Closed-walk bounds for the Γ-matrix Kitaev model on a five-coordinated tetragonal net, K = (2, 3, 2)

Spins 3/2, each with five anticommuting Hermitian matrices Γ that square to 1, sit on an infinite five-coordinated tetragonal net. Its 3D cell has four sites (A1 to A4), and A1(0,0,1) is A1 shifted by (0,0,1) cells. Each cell's ten bonds form three symmetry classes:
class 1, K₁ = 2: A1–A1(0,0,1), A2–A2(0,0,1), A3–A3(0,0,1), A4–A4(0,0,1) (making chains)
class 2, K₂ = 3: A1–A2, A1–A3(0,1,−1), A2–A4(0,1,2), A3–A4 (making chains)
class 3, K₃ = 2: A1–A4(1,1,0), A2–A3 (making dimers)
A site uses a different Γ for each of its bonds in H = Σ K ΓᵢΓⱼ. Bound the ground-state energy per site, e, without assuming a flux sector.

Bounds are rounded outwards (lower ones down, upper ones up), and any percentage after “over” down. Gaps come from the printed bounds.

Kitaev's mapping turns H into free Majorana fermions with conserved bond signs uᵢⱼ = −uⱼᵢ = ±1. For the best signs, e = −⟨|ε|⟩/2, averaged over the eigenvalues ε of Mᵢⱼ = iKuᵢⱼ. Row sums show |ε| ≤ 12. The moments μₙ = ⟨εⁿ⟩ count closed walks, and odd loops cancel against their reverses. Let w₁, w₂, w₃, w₄, w₅, w₆ be the mean product of iu around these loops, from −1 (π flux) to 1:
w₁: A1–A2–A2(0,0,1)–A1(0,0,1), four squares a cell
w₂: A2–A3–A3(0,0,1)–A2(0,0,1), two squares a cell
w₃: A1–A2–A2(0,0,1)–A1(0,0,1)–A3(0,1,0)–A3(0,1,−1), four hexagons a cell
w₄: A1–A2–A3–A3(0,0,1)–A2(0,0,1)–A1(0,0,1), eight hexagons a cell
w₅: A1–A2–A2(0,0,1)–A2(0,0,2)–A1(0,0,2)–A1(0,0,1), four hexagons a cell
w₆: A2–A3–A3(0,0,1)–A3(0,0,2)–A2(0,0,2)–A2(0,0,1), two hexagons a cell
With ΣK² = 30 at A1,
  μ₂ = 30
  μ₄ = 1590 + 288w₁ + 64w₂
  μ₆ = 100500 + 40608w₁ + 9984w₂ + 3888w₃ + 3456w₄ + 1728w₅ + 384w₆
  μ₈ = 6958342 + 4440384w₁ + 1165312w₂ + 725760w₃ + 691200w₄ + 357120w₅ + 81920w₆ + 502592v
where −1 ≤ v ≤ 1 averages the 114 further loops a cell that 8 steps can trace.

Cauchy–Schwarz gives e ≥ −√μ₂/2 ≥ −2.7387. An even polynomial that touches t = |ε| from above at 4 and 7 uses more:
  116816 + 13605t² − 158t⁴ + t⁶ − 74536t = (t − 4)²(t − 7)²(149 + 22t + t²) ≥ 0.
Averaging gives 74536⟨|ε|⟩ ≤ 374246 − 4896w₁ − 128w₂ + 3888w₃ + 3456w₄ + 1728w₅ + 384w₆, which is at most 388726, at w₁ = −1, w₂ = −1, w₃ = 1, w₄ = 1, w₅ = 1 and w₆ = 1. So e ≥ −194363/74536 > −2.6077.

For a trial sector, take u = 1 along each bond as listed, but −1 on A2–A2(0,0,1), A4–A4(0,0,1), A1(0,1,0)–A1(0,1,1), A3(0,1,0)–A3(0,1,1), A1(0,1,0)–A3(0,2,−1) and A2(0,1,0)–A4(0,2,2), repeated by (1,1,0), (1,−1,−1) and (0,0,1). Then w₁ = −1, w₂ = −1, w₃ = 1, w₄ = 1, w₅ = 1 and w₆ = 1, and this sector has μ₄ = 1238 and μ₆ = 59364. Hölder's inequality gives e ≤ −√(μ₂³/μ₄)/2 ≤ −2.3350, and polynomials under |ε| of degree 8 and 32 give −2.5141 and −2.5803. An uncertified band sum is −2.5823.

Any even polynomial above |ε| on [0, 12] bounds e from below once every loop is given its worst flux. A linear program picks one of each degree, and Sturm's theorem checks it. The last two columns describe the uncertified optimum, and like the gap they use the loop relations.
degree | loop types | e ≥ | with loop relations | relative gap to −2.5803 | touches at t | w₁, w₂, w₃, w₄
2 | 0 | −2.7387 | −2.7387 | 6.1% | 5.5 | –
4 | 2 | −2.6860 | −2.6860 | 4.1% | 5.2, 12.0 | −1, −1
6 | 6 | −2.6069 | −2.6069 | 1.0% | 3.8, 7.2 | −1, −1, 1, 1
8 | 25 | −2.6069 | −2.6022 | 0.85% | 3.6, 7.0, 12.0 | −1, −1, 1, 1
10 | 148 | −2.6069 | −2.5916 | 0.44% | 3.1, 6.1, 7.9 | −0.99, −0.99, 1, 1
The 4638 loop relations at degree 10 are among the linear inequalities that follow when two loops' signs fix that of a third.

The best lower bound is the table's entry for degree 10 with loop relations, from a separate polynomial that isn't printed. So −2.5916 ≤ e ≤ −2.5803. At degree 10 with the loop relations, w₁ ≥ −0.86 would force e ≥ −2.5798, so over 93% of those squares have π flux; and w₂ ≥ −0.61 would force e ≥ −2.5799, so over 80% of those squares have π flux; and w₃ ≤ 0.82 would force e ≥ −2.5798, so over 91% of those hexagons have zero flux. Only w₁, w₂ and w₃ were tested in this way.